Barta and Temple with polynomials for a Coulomb potential in a ball

(a) A particle in the unit ball, with ψ = 0 on the boundary, has H = −∇² + V with V = 2/r (ħ²/2m = 1). E₀ is its lowest energy with angular momentum ℓ = 2. Enclose E₀.
(b) As in (a), with V = 4/r.

Bounds are rounded outwards (lower ones down, upper ones up), the second level without V is rounded down, and energy variances are rounded up. Gaps and percentages come from the rounded numbers as printed.

(a) Writing ψ = r²Yf(r), with Y a spherical harmonic, makes f a radial function in 7 dimensions, with ∇²f = f″ + 6f′/r and weight r⁶.

If f > 0 inside, Barta's inequality gives E₀ ≥ inf U, where U = Hf/f.

For f = (1 − r)(1 − 3r/4) = 1 − 7r/4 + 3r²/4, Hf = 25/(2r) − 14 + 3r/2, and
  r(4 − 3r)(U − 103/3) = 50 − 430r/3 + 103r² = 103(r − 215/309)² + 125/927 ≥ 0
so E₀ ≥ 103/3 > 34.333.

Without V the second level of this sector is j² > 82, with j the second zero of the Bessel function of order 5/2. As
  r(V − 2) = 2 − 2r = 2(1 − r) ≥ 0
H's second level is E₁ ≥ 82 + 2 = 84 = ρ. If E₁ ≥ ρ, then (H − E₀)(H − ρ) ≥ 0, so a state of mean energy η < ρ and variance σ² gives Temple's bounds η − σ²/(ρ − η) ≤ E₀ ≤ η.

For f = 1 − r/2 − 3r²/2 + r³, (H − 37)f = 5/r − 17 − 17r/2 + 115r²/2 − 37r³. Averaging over the normalized measure, ⟨rⁿ⟩ = 7/(n + 7). Then
  ‖f‖² = ⟨1 − r − 11r²/4 + 7r³/2 + 5r⁴/4 − 3r⁵ + r⁶⟩ = 1 − 7/8 − 77/36 + 49/20 + 35/44 − 7/4 + 7/13 = 1031/51480
  (f, (H − 37)f) = ⟨5/r − 39/2 − 15r/2 + 369r²/4 − 70r³ − 305r⁴/4 + 113r⁵ − 37r⁶⟩ = 35/6 − 39/2 − 105/16 + 287/4 − 49 − 2135/44 + 791/12 − 259/13 = −19/2288
  ‖(H − 37)f‖² = ⟨25/r² − 170/r + 204 + 864r − 9011r²/4 + 561r³/2 + 15741r⁴/4 − 4255r⁵ + 1369r⁶⟩ = 35 − 595/3 + 204 + 756 − 63077/36 + 3927/20 + 10017/4 − 29785/12 + 9583/13 = 116/585
so η = 37 + (−19/2288)/(1031/51480) = 75439/2062 and σ² = (116/585)/(1031/51480) − (855/2062)² < 9.73. Thus E₀ ≥ 75439/2062 − 9.73/(84 − 75439/2062) > 36.380.

So 36.380 ≤ E₀ ≤ 36.586, a gap of 0.62% of the kinetic energy (33.2). Numerically (uncertified) E₀ ≈ 36.4699. On the same scale the lower bounds 34.333 and 36.380 miss it by 6.4% and 0.27%, and the upper by 0.35%.

(b) For f = (1 − r)(1 − 3r/4) = 1 − 7r/4 + 3r²/4, Hf = 29/(2r) − 35/2 + 3r, and
  r(4 − 3r)(U − 149/4) = 58 − 161r + 447r²/4 = (447/4)(r − 322/447)² + 5/447 ≥ 0
so E₀ ≥ 149/4 = 37.25.

As
  r(V − 4) = 4 − 4r = 4(1 − r) ≥ 0
H's second level is E₁ ≥ 82 + 4 = 86 = ρ.

For f = 1 − 5r²/2 + 3r³/2, (H − 40)f = 4/r − 5 − 46r + 106r² − 60r³. Averaging over the normalized measure, ⟨rⁿ⟩ = 7/(n + 7). Then
  ‖f‖² = ⟨1 − 5r² + 3r³ + 25r⁴/4 − 15r⁵/2 + 9r⁶/4⟩ = 1 − 35/9 + 21/10 + 175/44 − 35/8 + 63/52 = 1283/51480
  (f, (H − 40)f) = ⟨4/r − 5 − 56r + 249r²/2 + 95r³/2 − 334r⁴ + 309r⁵ − 90r⁶⟩ = 14/3 − 5 − 49 + 581/6 + 133/4 − 2338/11 + 721/4 − 630/13 = −1/143
  ‖(H − 40)f‖² = ⟨16/r² − 40/r − 343 + 1308r + 576r² − 9152r³ + 16756r⁴ − 12720r⁵ + 3600r⁶⟩ = 112/5 − 140/3 − 343 + 2289/2 + 448 − 32032/5 + 117292/11 − 7420 + 25200/13 = 175/858
so η = 40 + (−1/143)/(1283/51480) = 50960/1283 and σ² = (175/858)/(1283/51480) − (360/1283)² < 8.11. Thus E₀ ≥ 50960/1283 − 8.11/(86 − 50960/1283) > 39.544.

So 39.544 ≤ E₀ ≤ 39.720, a gap of 0.53% of the kinetic energy (33.3). Numerically (uncertified) E₀ ≈ 39.6942. On the same scale the lower bounds 37.250 and 39.544 miss it by 7.3% and 0.45%, and the upper by 0.077%.